When does the hard sphere with a polarization tail first bind in the d wave? Pointwise and averaged bounds

Take H = −∇² − g v(r) (ħ = 1, mass ½) in the continuum in three dimensions, with v(r) = 1/r⁴ outside a hard core at r = 1, where the wavefunction vanishes. Bound states with ℓ = 2 appear at g = g₁, g₂, …. Write the radial function at zero energy as f/r³, and bound g₁ by iterating from f₀ = 1 − 1/r. Compare the start 1 − 1/r², and the case of ℓ = 3.

Bounds are rounded outwards (lower ones down, upper ones up), and Temple's parameter ρ is rounded down. Errors and gaps come from the printed numbers.

Let h = Gf be the bounded solution of −h″ + 4h′/r = v f with h(1) = 0. G has a positive kernel and eigenvalues 1/gⱼ, so g₁ lies between the extremes of f/Gf for any positive f (Collatz–Wielandt). Put fₙ₊₁ = Gfₙ.

v f₀ = 1/r⁴ − 1/r⁵
f₁ = 5/168 − 1/(14r²) + 1/(24r³)
f₀/f₁ has an interior minimum just above 28.5 at r ≈ 2.8, and has its maximum, from the slopes, 1/(1/56) = 56 at r = 1.
v f₁ = 5/(168r⁴) − 1/(14r⁶) + 1/(24r⁷)
f₂ = 43/44100 − 5/(2352r²) + 1/(504r⁴) − 1/(1200r⁵)
f₁/f₂ has an interior minimum just above 30.4 at r ≈ 7.0, and has its maximum, from the slopes, (1/56)/(17/35280) = 630/17 ≈ 37.059 at r = 1.
v f₂ = 43/(44100r⁴) − 5/(2352r⁶) + 1/(504r⁸) − 1/(1200r⁹)
f₃ = 167/5433120 − 43/(617400r²) + 5/(84672r⁴) − 1/(33264r⁶) + 1/(100800r⁷)
f₂/f₃ has its minimum (43/44100)/(167/5433120) = 26488/835 ≈ 31.722 at r = ∞, and has its maximum, from the slopes, (17/35280)/(457/32598720) = 15708/457 ≈ 34.372 at r = 1. Then f₄ is found in the same way, but not written out.

G is symmetric, so aᵢ₊ⱼ = ∫₁^∞ v fᵢ fⱼ dr/r⁴ depends only on i + j, and each aₖ/aₖ₊₁ is a Rayleigh quotient above g₁.
a₀ = 1/7 − 1/4 + 1/9 = 1/252 ≈ 0.003968254
a₁ = 5/1176 − 5/1344 − 1/126 + 19/1680 − 1/264 = 181/1552320 ≈ 0.0001165997, a₀/a₁ = 6160/181 ≈ 34.03315
a₂ = 43/308700 − 43/352800 − 5/21168 + 1/4704 + 1/5544 − 71/302400 + 1/15600 = 295/84756672 ≈ 3.480552×10⁻⁶, a₁/a₂ = 49413/1475 ≈ 33.50034
a₃ ≈ 1.04449145×10⁻⁷, a₂/a₃ = 1548750/46477 ≈ 33.32293
a₄ ≈ 3.14055283×10⁻⁹, a₃/a₄ = 132738312/3991145 ≈ 33.25820

Temple's inequality needs a number ρ ≤ g₂. Here Tr G = ∫₁^∞ r v (1 − 1/r⁵) dr/5 = 1/14 ≈ 0.071429, so g₁ ≤ a₁/a₂ ≤ 33.51 gives g₂ ≥ 1/(1/14 − 1/33.51) ≥ 24, which is no use, being below g₁. Likewise Tr G² = 1/882 ≈ 0.0011338 gives g₂ ≥ 64.1. With ρ = 64.1, g₁ ≥ (ρaₖ₊₁ − aₖ)/(ρaₖ₊₂ − aₖ₊₁) if the numerator is positive, and k = 0 gives about 0.00350578/0.000106504. The row for fₙ gives the extremes of fₙ₋₁/fₙ, and then Temple's lower and Rayleigh's upper bound from the unrounded moments up to a₂ₙ, each pair with its relative gap.

iterate | least ratio | greatest | gap/g₁ | Temple | Rayleigh | gap/g₁
f₁ | 28.5 | 56.0 | 83% | 32.91 | 33.51 | 1.8%
f₂ | 30.4 | 37.1 | 20% | 33.188 | 33.259 | 0.21%
f₃ | 31.7 | 34.4 | 8.1% | 33.2134 | 33.2239 | 0.032%
f₄ | 32.51 | 33.63 | 3.4% | 33.21683 | 33.2185 | 0.0050%

A validated node count gives 33.21746 < g₁ < 33.21747, and g₂ ≈ 82.72. Measured from the middle of that interval, the last step divided the least ratio's error by 2.1 and Rayleigh's by 6.2. Knowing g₂ ≥ 82.7 would raise Temple's bound at f₂ to 33.2146, and cut its error from 0.089% to 0.0086%.

Starting instead from f₀ = 1 − 1/r²:
v f₀ = 1/r⁴ − 1/r⁶
f₁ = 11/252 − 1/(14r²) + 1/(36r⁴)
f₀/f₁ has its minimum 1/(11/252) = 252/11 ≈ 22.909 at r = ∞, and has its maximum, from the slopes, 2/(2/63) = 63 at r = 1. Indeed f₀ − (252/11)f₁ = 7z²(1 − z²)/11 ≥ 0, with z = 1/r.
v f₁ = 11/(252r⁴) − 1/(14r⁶) + 1/(36r⁸)
f₂ = 181/116424 − 11/(3528r²) + 1/(504r⁴) − 1/(2376r⁶)
f₁/f₂ has its minimum (11/252)/(181/116424) = 5082/181 ≈ 28.077 at r = ∞, and has its maximum, from the slopes, (2/63)/(4/4851) = 77/2 = 38.5 at r = 1. Indeed f₁ − (5082/181)f₂ = 7z²(1 − z²)(15 − 11z²)/6516 ≥ 0, with z = 1/r.
a₀ = 1/7 − 2/9 + 1/11 = 8/693 ≈ 0.01154401
a₁ = 11/1764 − 29/2268 + 25/2772 − 1/468 = 188/567567 ≈ 0.0003312384, a₀/a₁ = 1638/47 ≈ 34.85106
a₂ = 181/814968 − 68/130977 + 1/2156 − 5/27027 + 1/35640 = 584/59594535 ≈ 9.799556×10⁻⁶, a₁/a₂ = 4935/146 ≈ 33.80137
So a₁/a₂ gives g₁ ≤ 33.81, an error of 1.8% instead of 0.88%, and f₁/f₂ lies between 28.0 and 38.5, a gap of 32% instead of 20%.

For ℓ = 3, the radial function is f/r⁴, −h″ + 6h′/r = v f with h(1) = 0, and aᵢ₊ⱼ = ∫₁^∞ v fᵢ fⱼ dr/r⁶. From f₀ = 1 − 1/r:
v f₀ = 1/r⁴ − 1/r⁵
f₁ = 1/45 − 1/(18r²) + 1/(30r³)
f₀/f₁ has an interior minimum just above 38.5 at r ≈ 3.0, and has its maximum, from the slopes, 1/(1/90) = 90 at r = 1.
v f₁ = 1/(45r⁴) − 1/(18r⁶) + 1/(30r⁷)
f₂ = 47/89100 − 1/(810r²) + 1/(792r⁴) − 1/(1800r⁵)
f₁/f₂ has an interior minimum just above 42.1 at r ≈ 12, and has its maximum, from the slopes, (1/90)/(7/35640) = 396/7 ≈ 56.571 at r = 1.
a₀ = 1/9 − 1/5 + 1/11 = 1/495 ≈ 0.002020202
a₁ = 1/405 − 1/450 − 1/198 + 1/135 − 1/390 = 23/579150 ≈ 0.00003971337, a₀/a₁ = 1170/23 ≈ 50.86957
a₂ = 47/801900 − 47/891000 − 1/8910 + 1/9720 + 1/10296 − 1/7700 + 1/27000 = 73/91216125 ≈ 8.002971×10⁻⁷, a₁/a₂ = 7245/146 ≈ 49.62329
a₃ ≈ 1.6279017×10⁻⁸, a₂/a₃ = 15725952/319885 ≈ 49.16127
a₄ ≈ 3.3240388×10⁻¹⁰, a₃/a₄ = 10940067/223387 ≈ 48.97361
Tr G² = 1/1782 ≈ 0.00056117 and g₁ ≤ a₁/a₂ ≤ 49.63 allow ρ = 80.2. Temple's quotient at f₂ is about (5.05280×10⁻⁷)/(1.03798×10⁻⁸), so the moments give 48.67 ≤ g₁ ≤ 48.98, while f₁/f₂ lies between 42.1 and 56.6. These gaps are 0.63% and 30% of the node count's g₁ ≈ 48.83.